Lower bounds from smaller clusters, for charges (+2, +2, −3, −1) of masses (10, 3, 1.5, 1) in a plane

Four point charges move in a continuous plane, with H = Σ pᵢ²/2mᵢ + Σᵢ<ⱼ qᵢqⱼ/rᵢⱼ and ħ = 1. Particles 1 to 4 have charges +2, +2, −3, −1 and masses 10, 3, 1.5, 1. E is the bottom of the spectrum, at zero total momentum. Labels such as 13 name groups of particles. Bound E by splitting H.

Bounds are rounded outwards (lower ones down, upper ones up), with each ν in the sums over pairs rounded down. Gaps, and percentages of them, come from the printed numbers.

If H is split into pieces, E is at least the sum of their ground energies. An attraction −g/r with kinetic energy νk²/2, where the momentum k is conjugate to the separation, has the ground energy −2g²/ν. An isolated pair has ν = 1/mᵢ + 1/mⱼ:
attracting pairs | g | ν | energy alone
13 | 6 | 23/30 | −93.91
14 | 2 | 1.1 | −80/11
23 | 6 | 1 | −72
24 | 2 | 4/3 | −6

Drop the repulsions (12, 34) and divide each particle's kinetic energy equally among its attractions. Rounded down, the pairs get ν₁₃ = 0.3833; ν₁₄ = 0.55; ν₂₃ = 0.5; ν₂₄ = 2/3, so E ≥ −2[36/0.3833 + 4/0.55 + 36/0.5 + 4/(2/3)] ≥ −358.39. Better, particle 1 gives all to 13; 2 gives all to 23; 3 gives 0.67 to 13 and 0.33 to 23; 4 gives 0.5 to 14 and 0.5 to 24. Then ν₁₃ = 0.5466; ν₁₄ = ν₂₄ = 0.5; ν₂₃ = 0.5533, and E ≥ −2[36/0.5466 + 2 × 4/0.5 + 36/0.5533] ≥ −293.86.

At zero total momentum p₁ can be eliminated, and any combination Σcₙpₙ with cⱼ − cᵢ = 1 (and c₁ = 0) is conjugate to the separation of i and j. A semidefinite program picks
k₁₃ = 0.436p₂ + p₃ + 0.216p₄, ν₁₃ = 0.649
k₁₄ = 0.058p₂ + 0.03p₃ + p₄, ν₁₄ = 0.584
k₂₃ = −0.616p₂ + 0.384p₃ − 0.14p₄, ν₂₃ = 0.787
k₂₄ = −0.118p₂ − 0.028p₃ + 0.882p₄, ν₂₄ = 0.603
To three decimals, Σνk² is 0.432p₂² + 0.766p₃² + 1.099p₄² + 0.2p₂·p₃ + 0.2p₂·p₄ + 0.201p₃·p₄, and twice the kinetic energy is 0.433p₂² + 0.767p₃² + 1.1p₄² + 0.2p₂·p₃ + 0.2p₂·p₄ + 0.2p₃·p₄. Unrounded, the latter minus the former is positive semidefinite. So E ≥ −2[36/0.649 + 4/0.584 + 36/0.787 + 4/0.603] ≥ −229.40.

A triple can also keep part of a repulsion. Each takes a positive part of the kinetic form, which fixes its three ν (rounded here, with their shares of the isolated values; the rest of each is spent in triples that lack that pair). Its energy is at least inf (hφ)/φ for its Hamiltonian h and any φ > 0 (Barta). Here log φ is a polynomial of 255 terms in compactified distances, and Bernstein expansions verify the infimum. With optimized shares:
134: potential −0.84/r₁₃ − 2/r₁₄ + 1.65/r₃₄, with ν₁₃ = 0.1059 (14%), ν₁₄ = 0.5530 (50%), ν₃₄ = 0.4397 (26%). Its pair 14 alone would have −14.47, and the triple is above −14.628.
234: potential −0.66/r₂₃ − 2/r₂₄ + 1.35/r₃₄, with ν₂₃ = 0.1152 (12%), ν₂₄ = 0.8304 (62%), ν₃₄ = 0.4728 (28%). Its pair 24 alone would have −9.634, and the triple is above −9.848.
123: potential −5.16/r₁₃ − 5.34/r₂₃ + 4/r₁₂, with ν₁₃ = 0.6587 (86%), ν₂₃ = 0.8724 (87%), ν₁₂ = 0.2959 (68%). Its pair 13 alone would have −80.84, and the triple is above −100.705.
No attraction goes to 124. So E ≥ −14.628 − 9.848 − 100.705 ≥ −125.19.

From above, 200 correlated Gaussians give E ≤ −121.06, in ball arithmetic. Relative to that energy:
pieces | E ≥ | gap | seconds
pairs, equal shares | −358.39 | 196% | –
pairs, tuned shares | −293.86 | 143% | –
pairs, mixed momenta | −229.40 | 89% | 0.03
triples | −125.19 | 3.4% | 210
Thus −125.19 ≤ E ≤ −121.06, from the row for triples. Triples close 96% of the gap that pairs leave.

The rest is uncertified. The triples' own trial energies add up to −123.77, so up to about 34% of their gap comes from bounding them, and the rest from the splitting. With the repulsions dropped, the best triples would give about −219. In the Gaussian state the repulsion is 49.2 (12) and 11.5 (34), or 56% of the pairs' gap of 108.34. Each triple's mean in that state exceeds its bound. The last column is the loss, relative to |E|, of the best splitting without that triple and its copies.
triple | mean | excess, over all copies | loss without it
134 | −13.244 | 1.384 | 4.8%
234 | −8.387 | 1.461 | 4.4%
123 | −99.435 | 1.270 | 64%

The relaxations' optimal ⟨1/r⟩, beside the Gaussian state's:
pairs | coupling | pairs' optimum | triples' optimum | Gaussians
12 | +4 | dropped | 12 | 12.3
13 | −6 | 37.0 | 28 | 28.8
14 | −2 | 13.7 | 6.0 | 4.10
23 | −6 | 30.5 | 19 | 18.9
24 | −2 | 13.3 | 6.2 | 4.19
34 | +3 | dropped | 4.1 | 3.82